Exactly solvable pieces for the SU(5) Heisenberg model on the J₁–J₂ body-centred cubic lattice, J = (1, 1/2)

SU(5) spins, each with five colours, sit on the infinite J₁–J₂ body-centred cubic lattice. Its 3D cell has one site (A), and A(1,0,0) is A shifted by (1,0,0) cells. Each cell's seven bonds form two symmetry classes:
class 1, J₁ = 1: A–A(1,0,0), A–A(0,1,0), A–A(0,0,1), A–A(1,1,1) (first neighbours, making a connected net)
class 2, J₂ = 1/2: A–A(1,1,0), A–A(1,0,1), A–A(0,1,1) (second neighbours, making separate nets)
H = Σ J Pᵢⱼ counts each bond once, and Pᵢⱼ swaps two sites' colours. Bound the ground-state energy per site, e.

Decimal bounds are rounded outwards (lower ones down, upper ones up). Gaps and percentages come from the printed numbers.

Let pₖ be the mean of ⟨P⟩ over class k. The classes have 4 and 3 bonds per site, so e = 4p₁ + (3/2)p₂. An operator inequality on a small piece, averaged over its symmetry copies, constrains p₁ and p₂ in any state. Minimizing e under such constraints gives a lower bound. A piece's sites are numbered as listed. The sum C of all swaps within a set equals Σ (column − row) over the boxes of its Young diagram, which has at most five rows, and subsets' diagrams combine by the Littlewood–Richardson rule. Diagrams are given by row lengths, in the order of the C terms.

Single bonds allow −1 ≤ p₁, p₂ ≤ 1, so e ≥ −11/2, with the optimum p = (−1, −1).

Stars.
(a) On the eight-arm star {A, A(1,0,0), A(−1,0,0), A(0,1,0), A(0,−1,0), A(0,0,1), A(0,0,−1), A(1,1,1), A(−1,−1,−1)}, P₁₂+P₁₃+P₁₄+P₁₅+P₁₆+P₁₇+P₁₈+P₁₉ = C(1…9) − C(2…9) has minimum −4, at [2⁴,1] [2⁴] (C = −12, −8), [3,2,2,1,1] [3,2,2,1] (C = −8, −4), [3,3,1³] [3,3,1,1] (C = −6, −2) and others, and next −3. Its eight bonds of class 1 give 8p₁ ≥ −4, which the last optimum's −8 violates.
(b) On the 14-arm star {A, A(1,0,0), A(−1,0,0), A(0,1,0), A(0,−1,0), A(0,0,1), A(0,0,−1), A(1,1,0), A(−1,−1,0), A(1,0,1), A(−1,0,−1), A(0,1,1), A(0,−1,−1), A(1,1,1), A(−1,−1,−1)}, the sum of the 14 swaps = C(1…15) − C(2…15) has minimum −4, at [4,4,3,3,1] [4,4,3,3] (C = −5, −1), [4³,2,1] [4³,2] (C = −3, 1), [5,3³,1] [5,3³] (C = −3, 1) and others, and next −3. Its eight class-1 and six class-2 bonds give 8p₁ + 6p₂ ≥ −4, which the last optimum's −14 violates.
By (a) and (b), e = (1/4)(8p₁) + (1/4)(8p₁ + 6p₂) ≥ −1 − 1 = −2, now at p = (−1/2, 0).

Simplices gain nothing, as p = (−1/2, 0) still satisfies the one inequality kept for these pieces: 2p₁ + p₂ ≥ −3, from equal weights on the triangle {A, A(1,0,0), A(0,0,−1)}.

Complete multipartite pieces.
(c) On the complete bipartite graph of 2 + 4 sites {A, A(1,1,0), A(1,0,0), A(0,1,0), A(0,0,−1), A(1,1,1)}, P₁₃+P₁₄+P₁₅+P₁₆+P₂₃+P₂₄+P₂₅+P₂₆ = C(1…6) − C(3…6) − C(1,2) has minimum −6, at [2,1⁴] [2,1,1] [1,1] (C = −9, −2, −1), and next −4, for example at [2,2,1,1] [2,2] [1,1] (C = −5, 0, −1). Its eight bonds of class 1 give 8p₁ ≥ −6, which the last optimum's −4 satisfies.
They gain nothing, as p = (−1/2, 0) still satisfies all 7 inequalities kept for these pieces. The others aren't listed here.

Pieces with weighted inner bonds gain nothing, as p = (−1/2, 0) still satisfies all 64 inequalities kept for these pieces, which aren't listed here.

Trial states give upper bounds.
A group of n sites, antisymmetrized in n colours, has P = −1 inside. Between groups of n and m sites with s colours in common, ⟨P⟩ = s/(nm).
Colour {A, A(−1,0,0), A(0,1,0), A(0,1,1)} with 1,2,3,4 and {A(0,0,1)} with 5, and repeat by (1,2,1), (1,1,−1) and (1,−1,0). Then p₁ = (4 × (−1) + 8 × 0 + 8 × 1/4)/20 = −1/10 and p₂ = (2 × (−1) + 6 × 0 + 7 × 1/4)/15 = −1/60, so e ≤ −17/40 = −0.425.
Colour {A, A(0,−1,0), A(0,0,1), A(−1,−1,0), A(0,−1,1)} with 1,2,3,4,5, and repeat by (1,2,1), (1,1,−1) and (1,−1,0). Then p₁ = (6 × (−1) + 14 × 1/5)/20 = −4/25 and p₂ = (3 × (−1) + 12 × 1/5)/15 = −1/25, so e ≤ −7/10 = −0.7.
Random colours have e = 11/10, and the second state gains 9/5 on that.

Each row keeps the pieces above it, except in the last column. Gaps run from the exact fractions above to the −7/10 of the second state, relative to that gain.
pieces added | inequalities kept for these pieces (the strongest for each left side) | e ≥ | gap | e ≥ from these and single bonds
single bonds | 4 | −5.5000 | 267% | −5.5000
stars | 6 | −2.0000 | 72% | −2.0000
simplices | 1 | −2.0000 | 72% | −5.5000
complete multipartite pieces | 7 | −2.0000 | 72% | −3.3750
pieces with weighted inner bonds | 64 | −2.0000 | 72% | −3.7000
The last column also rests on:
  6p₁ + 6p₂ ≥ −6, from equal weights on the complete bipartite graph of 2 + 6 sites {A, A(1,0,0), A(0,−1,0), A(0,0,−1), A(1,1,0), A(1,0,1), A(0,−1,−1), A(1,1,1)}
  8p₁ − p₂ ≥ −5, from weights 1 (1–3, 1–4, 1–5, 1–6, 2–3, 2–4, 2–5, 2–6) and −1 (1–2) on the 6-site piece {A, A(1,1,0), A(1,0,0), A(0,1,0), A(0,0,−1), A(1,1,1)}
  8p₁ + 9p₂ ≥ −11, from weights 2 (3–5, 3–6, 4–5, 4–6) and 1 (1–2, 1–3, 1–4, 1–5, 1–6, 2–3, 2–4, 2–5, 2–6) on the 6-site piece {A, A(1,1,0), A(1,0,0), A(0,1,0), A(0,0,−1), A(1,1,1)}
  for complete multipartite pieces, e = (5/16)(8p₁) + (1/4)(6p₁ + 6p₂) ≥ −15/8 − 3/2 = −27/8
  for pieces with weighted inner bonds, e = (3/10)(8p₁ − p₂) + (1/5)(8p₁ + 9p₂) ≥ −3/2 − 11/5 = −37/10
Of the inequalities kept in all rows together, 71 aren't printed above, as no bound in the table needs them.

So −2.0000 ≤ e ≤ −0.7000. The second state leaves slack 68/25 in (a) and 62/25 in (b). Multiplied by 1/4 and 1/4, that is 52% and 48% of the gap of 13/10. With e ≤ −7/10, single bonds and the lettered inequalities force −0.500 ≤ p₁ ≤ 0.150; −0.867 ≤ p₂ ≤ 0.867.

Varying J₂ alone also uses:
  6p₂ ≥ −4, from equal weights on the six-arm star {A, A(1,1,0), A(−1,−1,0), A(1,0,1), A(−1,0,−1), A(0,1,1), A(0,−1,−1)}
The bound is then a broken line:
J₂ | optimal p | e ≥
0 to 1 | (−1/2, 0) | −2
1 to 2 | (0, −2/3) | −2J₂